The equation of state of the Hubbard model on a chain with four-rings and four sites per cell

Spin-½ electrons move on an infinite one-dimensional lattice with sites A, B, C and D in each cell. Each cell's bonds, with the far end's cell offset in brackets, are of four types:
  α: A–B, A–D
  β: B–C, C–D
  γ: A–C(1)
  δ: C–C(1)
Coordination numbers are 3 for A, 2 for B and D, and 5 for C.

  H = −Σ_bonds t T_ij + Σ_sites U d_i,

with T_ij = Σ_σ (c†_iσ c_jσ + h.c.), n_i = n_i↑ + n_i↓ and d_i = n_i↑ n_i↓. Here t = 1 and U = 3. Let e(n) be the ground-state energy per site at n electrons per site. What do bounds on it prove about the chemical potential, the charge gap at n = 1 and phase separation?

Bounds are rounded outwards (lower ones down, upper ones up), and the lines' intercepts down. Percentages come from the printed numbers.

Lower bounds come from Anderson's argument. In a symmetry-averaged state equivalent terms have equal means, so one cell of H − μ Σ n_i has the same mean as any cluster operator h with the same total coefficient for each type of term. That mean is at least the lowest level of h over all particle numbers. The equivalent sites are B ~ D. The coefficients are optimized on the sites A0 B0 C0 C1, and then on A0 B0 C0 A1 B1 C1 D1 C2, there with T_ij and S_i·S_j allowed on further pairs (S_i the spin at i), in 22 s a point. Sites are named by position, so B1 is site B of cell 1. Upper bounds are from matrix-product states of bond dimension up to 56. The gap between the two is given relative to the energy that the upper bound gains over uncorrelated sites, filled at random so as to minimize just the on-site terms.

At n = 1, with sites numbered from 1 as listed, the coefficients on four sites, at μ = 1.5, round to
  h = −2 T_12 − 2 T_23 − T_14 − T_34 + 3 d_1 + 6 d_2 + 3.67 d_3 − 0.67 d_4 − 1.5 n_1 − 3 n_2 − 1.84 n_3 + 0.34 n_4.
With 0, 1, 2, … electrons the lowest levels are about 0.00, −5.38, −9.36, −10.320, −10.316, −10.312, −9.35, −5.38, 0.00. The proved minimum gives e ≥ [−10.3203 + 1.5 × 4]/4 ≥ −1.081. A separate certificate, not shown, has less rounded coefficients, and its own minimum over all particle numbers gives −1.080.

The table's other lower bounds, including all those on 8 sites, come from separate certificates that are not shown. Unless stated otherwise, what follows uses the better lower bound in each row. Each certificate holds at every density, as a line of slope μ below e(n).
n | lower bound, 4 sites | lower bound, 8 sites | upper bound | uncorrelated sites | gap | the better bound's line
1/8 | −0.432 | −0.424 | −0.402 | 0 | 5.5% | −0.036 − 3.105n
1/4 | −0.817 | −0.765 | −0.701 | 0 | 9.1% | −0.328 − 1.748n
3/8 | −1.171 | −0.941 | −0.898 | 0 | 4.8% | −0.524 − 1.114n
1/2 | −1.363 | −1.046 | −1.033 | 0 | 1.3% | −0.894 − 0.304n
5/8 | −1.344 | −1.017 | −0.979 | 0 | 3.9% | −1.226 + 0.333n
3/4 | −1.265 | −0.965 | −0.925 | 0 | 4.3% | −1.336 + 0.494n
7/8 | −1.184 | −0.895 | −0.836 | 0 | 7.1% | −1.501 + 0.692n
1 | −1.080 | −0.781 | −0.744 | 0 | 5.0% | −2.282 + 1.501n
5/4 | −0.515 | −0.215 | −0.175 | 0.750 | 4.3% | −3.348 + 2.506n
Exactly, e(0) = 0 and e(2) = 3.

Since e is convex, its slopes on either side of n lie between those of any chords to a lower and a higher density. The best chords give:
  n = 1/8: μ ≥ (−0.424 − 0)/0.125 ≥ −3.40 and μ ≤ (−0.701 + 0.424)/0.125 ≤ −2.21
  n = 1/4: μ ≥ (−0.765 + 0.402)/0.125 ≥ −2.91 and μ ≤ (−1.033 + 0.765)/0.25 ≤ −1.07
  n = 3/8: μ ≥ (−0.941 + 0.701)/0.125 ≥ −1.92 and μ ≤ (−1.033 + 0.941)/0.125 ≤ −0.73
  n = 1/2: μ ≥ (−1.046 + 0.898)/0.125 ≥ −1.19 and μ ≤ (−0.925 + 1.046)/0.25 ≤ 0.49
  n = 5/8: μ ≥ (−1.017 + 1.033)/0.125 ≥ 0.12 and μ ≤ (−0.836 + 1.017)/0.25 ≤ 0.73
  n = 3/4: μ ≥ (−0.965 + 1.033)/0.25 ≥ 0.27 and μ ≤ (−0.744 + 0.965)/0.25 ≤ 0.89
  n = 7/8: μ ≥ (−0.895 + 1.033)/0.375 ≥ 0.36 and μ ≤ (−0.744 + 0.895)/0.125 ≤ 1.21
  n = 1: μ ≥ (−0.781 + 0.925)/0.25 ≥ 0.57 and μ ≤ (−0.175 + 0.781)/0.25 ≤ 2.43
  n = 5/4: μ ≥ (−0.215 + 0.744)/0.25 ≥ 2.11 and μ ≤ (3 + 0.215)/0.75 ≤ 4.29
The charge gap at n = 1, the jump of the slope, is at most 2.43 − 0.57 = 1.86. Chords cannot show that it is positive.

If two densities coexist, e is linear between them. That rules out these pairs, and any that enclose them:
  0 and 1/4: mixed with weights 1/2 and 1/2, they have energy at least −0.383, but e(1/8) ≤ −0.402;
  1/8 and 3/8: mixed with weights 1/2 and 1/2, they have energy at least −0.683, but e(1/4) ≤ −0.701;
  3/8 and 5/8: mixed with weights 1/2 and 1/2, they have energy at least −0.979, but e(1/2) ≤ −1.033;
  1/2 and 1: mixed with weights 1/2 and 1/2, they have energy at least −0.914, but e(3/4) ≤ −0.925;
  7/8 and 5/4: mixed with weights 2/3 and 1/3, they have energy at least −0.669, but e(1) ≤ −0.744;
  1 and 2: mixed with weights 3/4 and 1/4, they have energy at least 0.164, but e(5/4) ≤ −0.175.

At a given μ the density minimizes e − μn. A line a + sn and a trial value Φ of e − μn then require a + (s − μ)n ≤ Φ.
  At μ = −2 the state with n = 1/4 reaches −0.201, so n ≥ (−0.201 + 0.036)/(−3.105 + 2) ≥ 0.14 and n ≤ (−0.201 + 0.524)/(−1.114 + 2) ≤ 0.37.
  At μ = −1 the state with n = 1/2 reaches −0.533, so n ≥ (−0.533 + 0.328)/(−1.748 + 1) ≥ 0.27 and n ≤ (−0.533 + 0.894)/(−0.304 + 1) ≤ 0.52.
  At μ = 0.5 the state with n = 3/4 reaches −1.300, so n ≥ (−1.300 + 0.894)/(−0.304 − 0.5) ≥ 0.50 and n ≤ (−1.300 + 2.282)/(1.501 − 0.5) ≤ 0.99.
  At μ = 1.5 the state with n = 1 reaches −2.244, so n ≥ (−2.244 + 1.501)/(0.692 − 1.5) ≥ 0.91 and n ≤ (−2.244 + 3.348)/(2.506 − 1.5) ≤ 1.10.